Casimir bounds for Cu₈ as a singly bridged double cubane

All 8 sites are Cu²⁺ (s = 1/2). H = Σ J Sᵢ·Sⱼ over 13 bonds (model values, cm⁻¹):
J = 60 on 1–4, 2–4, 3–4, 5–6, 5–7, 5–8
J = 30 on 4–5
J = −10 on 1–2, 1–3, 2–3, 6–7, 6–8, 7–8
Bound E₀, the lowest of its 256 energies, by splitting H into solvable pieces.

Bounds are rounded outwards (lower ones down, upper ones up). Gaps, the slack and its shares come from the printed numbers.

If H is a sum of pieces, E₀ is at least the sum of their lowest eigenvalues. S(A) sums the spins on the sites A, so S(A)² = Σ s(s+1) + 2Σ Sᵢ·Sⱼ. Two such spins of sizes a and b, coupled to c (written a ⊗ b → c), have S(A)·S(B) = [c(c+1) − a(a+1) − b(b+1)]/2. Images are under the 72 symmetries generated by (2 3), (7 8), (6 7), (1 2) and (1 6)(2 7)(3 8)(4 5).

Minimizing each bond, E₀ ≥ −6×10×(1/2)×(1/2) − 6×60×(1/2)×(1/2 + 1) − 30×(1/2)×(1/2 + 1) = −307.5. That would need S₄·S(1,2,3,5) = −4×0.75 = −3, below its minimum −1.5.

A star is a site with some of its neighbours. A linear program shares the couplings among stars:
  15 S₄·S(1,2,3,5) ≥ −15×(1/2)×(2 + 1) = −22.5; likewise S₅·S(4,6,7,8)
  45 S₄·S(1,2,3) ≥ −45×(1/2)×(3/2 + 1) = −56.25; likewise S₅·S(6,7,8)
  −10 S₁·S₂ ≥ −10×(1/2)×(1/2) = −2.5; likewise S₁·S₃, S₂·S₃, S₆·S₇, S₆·S₈ and S₇·S₈
Pairs in several pieces get their full J: 45 + 15 = 60 on 1–4; 2×15 = 30 on 4–5 (and pairs equivalent by symmetry). So E₀ ≥ −2×22.5 − 2×56.25 − 6×2.5 = −172.5. Triangles and tetrahedra such as S(1,2,3,4)² gain nothing. Bicliques such as S(1,2)·S(3,4) gain nothing.

Any state's mean energy bounds E₀ from above. A collinear state with 4, 6, 7, 8 down satisfies every bond and gives −6×15 − 7.5 − 6×2.5 = −112.5. In a coupled state Sᵢ acts as gᵢS(A) (projection theorem), with g = 1 at first. Joining A to B adds the energy K times the product S(A)·S(B), where K = Σ J gᵢgⱼ over the bonds between them:
  Align S(1,2,3) to 3/2: g = 1/3, inner bonds −3×10×0.25 = −7.5.
  Align S(6,7,8) to 3/2: g = 1/3, inner bonds −3×10×0.25 = −7.5.
  S₅ with S(6,7,8), 1/2 ⊗ 3/2 → 1: product (2 − 0.75 − 3.75)/2 = −1.25, K = 3×60×(1/3) = 60, energy −75; g scales by (0.75 − 1.25)/2 = −1/4 and 5/4.
  S₄ with S(5,6,7,8), 1/2 ⊗ 1 → 3/2: product (3.75 − 0.75 − 2)/2 = 0.5, K = 30×(−1/4) = −7.5, energy −3.75; g scales by (0.75 + 0.5)/3.75 = 1/3 and 2/3.
  S(1,2,3) with S(4…8), 3/2 ⊗ 3/2 → 0: product (0 − 3.75 − 3.75)/2 = −3.75, K = 3×60×(1/3)×(1/3) = 20, energy −75.
So E₀ ≤ −2×7.5 − 2×75 − 3.75 = −168.75, with S = 0.

method | certified E₀ | relative gap to −169.6537
13 bonds | ≥ −307.50 | 81%
+ 46 stars | ≥ −172.50 | 1.7%
+ 10 triangles and tetrahedra | ≥ −172.50 | 1.7%
+ 6 bicliques | ≥ −172.50 | 1.7%
+ mixtures of S(A)², S(B)², S(A)·S(B) (<0.1 s) | ≥ −172.50 | 1.7%
SDP, ⟨O†O⟩ ≥ 0 for O linear in the spins (5 moments, <0.1 s) | ≥ −337.51 | 98.9%
SDP, O quadratic (19 moments, <0.1 s) | ≥ −169.6538 | <0.001%
collinear | ≤ −112.50 | 34%
coupled | ≤ −168.75 | 0.53%
diagonalization (blocks ≤ 28, <0.1 s) | −169.6538 to −169.6537 | 0

Uncertified ⟨Sᵢ·Sⱼ⟩, averaged over images, in the ground state (coupled state in brackets): 0.250 (0.250) on 1–2, −0.414 (−0.417) on 1–4, −0.186 (−0.125) on 4–5. The last split's slack, −169.6537 + 172.5 = 2.8463, divides among its pieces by how far their means in that state (from unrounded correlations) exceed their minima:
piece | mean | minimum | share with images
15 S₄·S(1,2,3,5) | −21.424 | −22.5 | 76%
45 S₄·S(1,2,3) | −55.903 | −56.25 | 24%
−10 S₁·S₂ | −2.5 | −2.5 | 0%

Diagonalization finds S = 0 for the ground state. It puts other total spins, led by 1, above −167.88, so at least 1.7737 cm⁻¹ higher.